Eleven impenetrable particles of unequal masses

Point particles of masses 2, 4, 1, 2, 4, 1, 1, 4, 4, 4 and 2 keep that order in a hard box of length 1. H = −Σ(1/mᵢ)∂ᵢ², and ψ vanishes at every contact, so this is a billiard in an 11-simplex. Bound its ground energy E, in units of π².

Bounds are rounded outwards (lower ones down, upper ones up). Percentages come from the printed bounds.

Equal masses m are free fermions with E = 506/m, and adding mass lowers E, so 253/2 ≤ E ≤ 506.

Let s₀, …, s₁₁ be the gaps. Their product φ is positive, and its local energy Hφ/φ, whose minimum is a lower bound (Barta), is 1/(s₀s₁) + 1/(2s₁s₂) + 2/(s₂s₃) + 1/(s₃s₄) + 1/(2s₄s₅) + 2/(s₅s₆) + 2/(s₆s₇) + 1/(2s₇s₈) + 1/(2s₈s₉) + 1/(2s₉s₁₀) + 1/(s₁₀s₁₁). Apply AM–GM with the weights (7, 3, 8, 5, 3, 7, 7, 3, 5, 3, 7)/58. The resulting monomial is least at s = (7, 10, 11, 13, 8, 10, 14, 10, 8, 8, 10, 7)/116, so π²E ≥ 8×58³/(7²⁸·8³²·10⁴⁵·11¹¹·12¹²·13¹³·14²⁸·20⁵)^(1/58), or E ≥ 151.7.

Dropping the kinetic energy of every (k + 1)-th particle turns it into a wall that may stand anywhere. A block between walls costs e/length², and by Hölder the blocks together cost at least (Σ∛e)³. Unequal blocks are triangles and tetrahedra, certified by finite elements. Their e and all cube roots are rounded down.

k | frozen particles | blocks' masses and e | cost
1 | 1, 3, 5, 7, 9, 11 | (4) 1/4; (2) 1/2; (1) 1; (4) 1/4; (4) 1/4 | (0.629 + 0.793 + 1 + 0.629 + 0.629)³ ≥ 49.83
1 | 2, 4, 6, 8, 10 | (2) 1/2; (1) 1; (4) 1/4; (1) 1; (4) 1/4; (2) 1/2 | (0.793 + 1 + 0.629 + 1 + 0.629 + 0.793)³ ≥ 113.6
2 | 1, 4, 7, 10 | (4, 1) 2.812; (4, 1) 2.812; (4, 4) 5/4; (2) 1/2 | (1.411 + 1.411 + 1.077 + 0.793)³ ≥ 103.2
2 | 2, 5, 8, 11 | (2) 1/2; (1, 2) 3.643; (1, 1) 5; (4, 4) 5/4 | (0.793 + 1.538 + 1.709 + 1.077)³ ≥ 133.9
2 | 3, 6, 9 | (2, 4) 1.821; (2, 4) 1.821; (1, 4) 2.812; (4, 2) 1.821 | (1.221 + 1.221 + 1.411 + 1.221)³ ≥ 130.6
3 | 1, 5, 9 | (4, 1, 2) 7.369; (1, 1, 4) 9.474; (4, 2) 1.821 | (1.945 + 2.115 + 1.221)³ ≥ 147.2
3 | 2, 6, 10 | (2) 1/2; (1, 2, 4) 7.518; (1, 4, 4) 6.327; (2) 1/2 | (0.793 + 1.958 + 1.849 + 0.793)³ ≥ 156.8
3 | 3, 7, 11 | (2, 4) 1.821; (2, 4, 1) 7.895; (4, 4, 4) 7/2 | (1.221 + 1.991 + 1.518)³ ≥ 105.8
3 | 4, 8 | (2, 4, 1) 7.895; (4, 1, 1) 9.474; (4, 4, 2) 4.581 | (1.991 + 2.115 + 1.660)³ ≥ 191.7

Each particle moves in k of its k + 1 rows, so E ≥ 49.83 + 113.6 ≥ 163.4, E ≥ (103.2 + 133.9 + 130.6)/2 ≥ 183.8 and E ≥ (147.2 + 156.8 + 105.8 + 191.7)/3 ≥ 200.5. From above, try Πsᵃ, with a power a for each gap.

gap | adjacent Σ1/m | a | Σ(1/m)/(2a − 1) | mean s
s₀ | 1/2 | 5/4 | 1/3 | 3.5/49 = 0.071
s₁ | 1/2 + 1/4 = 3/4 | 3/2 | 3/8 | 4/49 = 0.082
s₂ | 1/4 + 1 = 5/4 | 7/4 | 1/2 | 4.5/49 = 0.092
s₃ | 1 + 1/2 = 3/2 | 7/4 | 3/5 | 4.5/49 = 0.092
s₄ | 1/2 + 1/4 = 3/4 | 3/2 | 3/8 | 4/49 = 0.082
s₅ | 1/4 + 1 = 5/4 | 7/4 | 1/2 | 4.5/49 = 0.092
s₆ | 1 + 1 = 2 | 2 | 2/3 | 5/49 = 0.102
s₇ | 1 + 1/4 = 5/4 | 7/4 | 1/2 | 4.5/49 = 0.092
s₈ | 1/4 + 1/4 = 1/2 | 5/4 | 1/3 | 3.5/49 = 0.071
s₉ | 1/4 + 1/4 = 1/2 | 5/4 | 1/3 | 3.5/49 = 0.071
s₁₀ | 1/4 + 1/2 = 3/4 | 3/2 | 3/8 | 4/49 = 0.082
s₁₁ | 1/2 | 5/4 | 1/3 | 3.5/49 = 0.071

With Σ(2a + 1) = 49 and the fourth column's sum, Dirichlet's integral gives π²E ≤ 48×47×(209/40)/4. A polynomial factor improves on it:

degree | terms | E ≤ | excess over 200.5 | time
0 | 1 | 298.6 | 49% | 10 ms
1 | 12 | 296.1 | 48% | 10 ms
2 | 78 | 273.4 | 36% | 20 ms
3 | 364 | 266.9 | 33% | 0.4 s

So 200.5 ≤ E ≤ 266.9, where the lower bound is that of k = 3. The last trial state has the mean gaps (0.068, 0.078, 0.094, 0.098, 0.080, 0.094, 0.110, 0.094, 0.069, 0.069, 0.078, 0.068).